Rydberg blockade on a line of 35, at detuning Δ = 1

35 atoms are numbered along a line, and neighbours are blockaded. No such pair may be doubly excited. In units of half the Rabi frequency, H = −Σ σˣᵢ − Δk on the allowed configurations, where k counts excited atoms and Δ = 1. Bound the lowest energy E₀.

Bounds, including those on Hψ/ψ, ⟨k⟩ and the cliques' levels, are rounded outwards (lower ones down, upper ones up). Widths come from the printed bounds.

Keeping the blockade only inside the cliques {1,2}, {3,4}, {5,6}, {7,8}, {9,10}, {11,12}, {13,14}, {15,16}, {17,18}, {19}, {20,21}, {22,23}, {24,25}, {26,27}, {28,29}, {30,31}, {32,33}, {34,35} enlarges the space, which can only lower the energy. Each clique is then a superatom whose drive grows as √size, with lowest level −(1 + √(1 + 4×2))/2 = −2 and −(1 + √(1 + 4×1))/2 > −1.619, so E₀ ≥ −17×2 − 1.619 = −35.619. Keeping it inside the larger parts {1…17} and {18…35}, with 4181 and 6765 states, certified diagonalization gives E₀ ≥ −15.028 − 15.835 = −30.863.

Off-diagonal elements are ≤ 0, so E₀ ≥ min Hψ/ψ for any ψ > 0 (Barta). The N(k) configurations with k excitations leave at most F(k) atoms free to be excited. Take ψ = 1.02ᵏ. Then Hψ/ψ (last column) is lowest for an excited set that leaves the most free:
k | N | F | −k/1.02 − k − 1.02F ≥
0 | 1 | 35 | −35.7
1 | 35 | 33 | −35.65
2 | 561 | 31 | −35.59
3 | 5456 | 29 | −35.53
4 | 35,960 | 27 | −35.47
5 | 169,911 | 25 | −35.41
6 | 593,775 | 23 | −35.35
7 | 1,560,780 | 21 | −35.29
8 | 3,108,105 | 19 | −35.23
9 | 4,686,825 | 17 | −35.17
10 | 5,311,735 | 15 | −35.11
11 | 4,457,400 | 13 | −35.05
12 | 2,704,156 | 11 | −34.99
13 | 1,144,066 | 9 | −34.93
14 | 319,770 | 7 | −34.87
15 | 54,264 | 5 | −34.81
16 | 4845 | 3 | −34.75
17 | 171 | 1 | −34.69
18 | 1 | 0 | −35.65
So this ψ gives E₀ ≥ −35.70. From above, ψ = 1ᵏ weights the rows by N×1ᵏ, mostly k = 6 (2.5%), k = 7 (6.5%), k = 8 (12.9%), k = 9 (19.4%), k = 10 (22.0%), k = 11 (18.5%), k = 12 (11.2%), k = 13 (4.7%) and k = 14 (1.3%). The unrounded weights give ⟨k⟩ ≥ 9.826, so E₀ ≤ −(1 + 2/1)⟨k⟩ ≤ −29.47.

Now let ψ be any function of k. Barta gives E₀ ≥ −35.01 if every ratio r(k) = ψ(k+1)/ψ(k) has F(k)r(k) ≤ 35.01 − k − k/r(k−1). Rounding each down:
  r(0) = 35.01/35 → 1
  r(1) = (35.01 − 1 − 1/1)/33 → 1
  r(2) = (35.01 − 2 − 2/1)/31 → 1
  r(3) = (35.01 − 3 − 3/1)/29 → 1
  then 1, 1, 1, 1, 1, 1, 1, 1, 1, 1.001, 1.003, 1.01, 1.056, 1.911
and finally 35.01 − 18 − 18/1.911 ≈ 7.6 ≥ 0. This is a tridiagonal eigenproblem with squared off-diagonals (k+1)F(k) = 35, 66, 93, 116, 135, 150, 161, 168, 171, 170, 165, 156, 143, 126, 105, 80, 51, 18. Rayleigh's upper bound replaces F(k) by its mean (k+1)N(k+1)/N(k), giving 35, 64.1, 87.5, 105, 118, 126, 129, 127, 122, 113, 102, 87.4, 71.5, 54.8, 38.2, 22.9, 10.2, 1.89.

Barta's and Rayleigh's bounds, each optimized separately, with parameters counted after symmetry and widths relative to the 11.5 that driving provably gains below −18:
  ψ(k), from the two tridiagonal eigenvalues (18 parameters): [−35.01, −29.50], 48%
The larger parts do better from below, and narrow that to [−30.863, −29.50], 12%.

Elsewhere ψ(k) gives [−7.87, −7.56] at Δ = −4, [−24.75, −21.25] at Δ = 0, [−47.82, −40.80] at Δ = 2 and [−360.92, −360.09] at Δ = 20. For large Δ the ends approach −18Δ − 18/Δ and −18Δ − 1.89/Δ.